The ground-state spin of Cr₁₄ as a sawtooth ring of 7 triangles

All 14 sites are Cr³⁺ (s = 3/2). H = Σ J Sᵢ·Sⱼ over 21 bonds (model values, cm⁻¹):
J = 20 on 1–2, 1–14, 2–3, 3–4, 4–5, 5–6, 6–7, 7–8, 8–9, 9–10, 10–11, 11–12, 12–13, 13–14
J = 12 on 1–3, 1–13, 3–5, 5–7, 7–9, 9–11, 11–13
Without diagonalizing, which total spin from 0 to 21 has the least energy E(S)? M is the total Sᶻ.

Bounds are rounded outwards (lower ones down, upper ones up). Differences and the percentage come from the printed bounds.

Lieb–Mattis fails on the loop 1–2–3–1, with its 3 antiferromagnetic bonds. A best collinear state turns 2, 4, 6, 8, 10, 12, 14 down and frustrates 1–3, 1–13, 3–5, 5–7, 7–9, 9–11, 11–13, for an energy −819 + 2×189 = −441 and |M| = 0. A matrix-product state certifies E(0) ≤ −652.22. Any sector with a lower bound above that is out.

Split H − 55.6M into solvable pieces and their symmetry images, whose minima add up to a lower bound. S(A) sums the spins on the sites A, and a ⊗ b → c gives the sizes of two spins and of their sum. M′ is a piece's own M:
  0.8 S₁·S₂ − 0.8M′ is least at 3/2 ⊗ 3/2 → 0: 0.8×(−3.75) − 0.8×0 = −3 [14 images]
  7.2 S₁·S(2,14) − 18M′ is least at 3/2 ⊗ 3 → 3/2: 7.2×(−6) − 18×(3/2) = −70.2 [7 images]
  6 S(1,2,3)² − 18M′ is least at spin 1/2: 6×0.75 − 18×(1/2) = −4.5 [7 images]
Bonds in several pieces get their full J: 12 + 7.2 + 0.8 = 20 on 1–2 (and bonds equivalent by symmetry). The pieces' fields total 3×18 + 2×0.8 = 55.6 on every site. Subtract the squares' s(s+1) terms, 472.5. The sum is −14×3 − 7×70.2 − 7×4.5 − 472.5 = −1037.4, so at M = S, E(S) ≥ −1037.4 + 55.6S. That reaches −652.22 at S ≈ 6.93, and excludes S ≥ 7.

A moment bound minimizes ⟨H⟩ requiring only ⟨O†O⟩ ≥ 0 for spin polynomials O of a given degree (at degree 3, scalars and vectors on connected sites), and that S² acts as S(S+1) in the moments used. Optimality adds two facts about a sector's lowest state: ⟨[H, Sᵢ·Sⱼ×Sₖ]⟩ = 0, and ⟨[O, [H, O]]⟩ ≥ 0 for O = Σ c Sᵢ·Sⱼ. Certified bounds on E(S) (costs are for S = 0), with a dash where one wasn't run:
S | multiplets | degree 1 (10 moments, <0.1 s) ≥ | degree 2 (344, 0.3 s) ≥ | + optimality (344, 0.5 s) ≥ | + degree 3 (1092, 2 s) ≥ | trial ≤
0 | 679,172 | −752.51 | −665.40 | −663.47 | −658.99 | −652.22
1 | 1,933,204 | −752.51 | −663.00 | −659.75 | −654.09 | −646.60
2 | 2,899,806 | −752.34 | −652.66 | −649.01 | – | –
3 | 3,464,006 | −747.21 | −635.84 | – | – | –
4 | 3,599,946 | −735.03 | −612.29 | – | – | –
5 | 3,365,362 | −715.85 | −582.02 | – | – | –
6 | 2,874,456 | −689.75 | −545.16 | – | – | –
The spins not listed are already excluded.

Degree 1 removes none; degree 2 removes S = 3 to 6; optimality removes S = 2; degree 3 removes none. E(0) is enclosed to 6.77 cm⁻¹ (1.0% of 652.22). The bounds don't decide between S = 0 and 1. The trial energy for S = 1 is 5.62 cm⁻¹ above that for 0, and E(1) is enclosed to 7.49.

Uncertified, symmetrized ⟨Sᵢ·Sⱼ⟩ at S = 0 in the last relaxation (trial state in brackets), for one bond of each symmetry class: −2.69 (−2.74) on 1–2, 1.14 (1.36) on 1–3.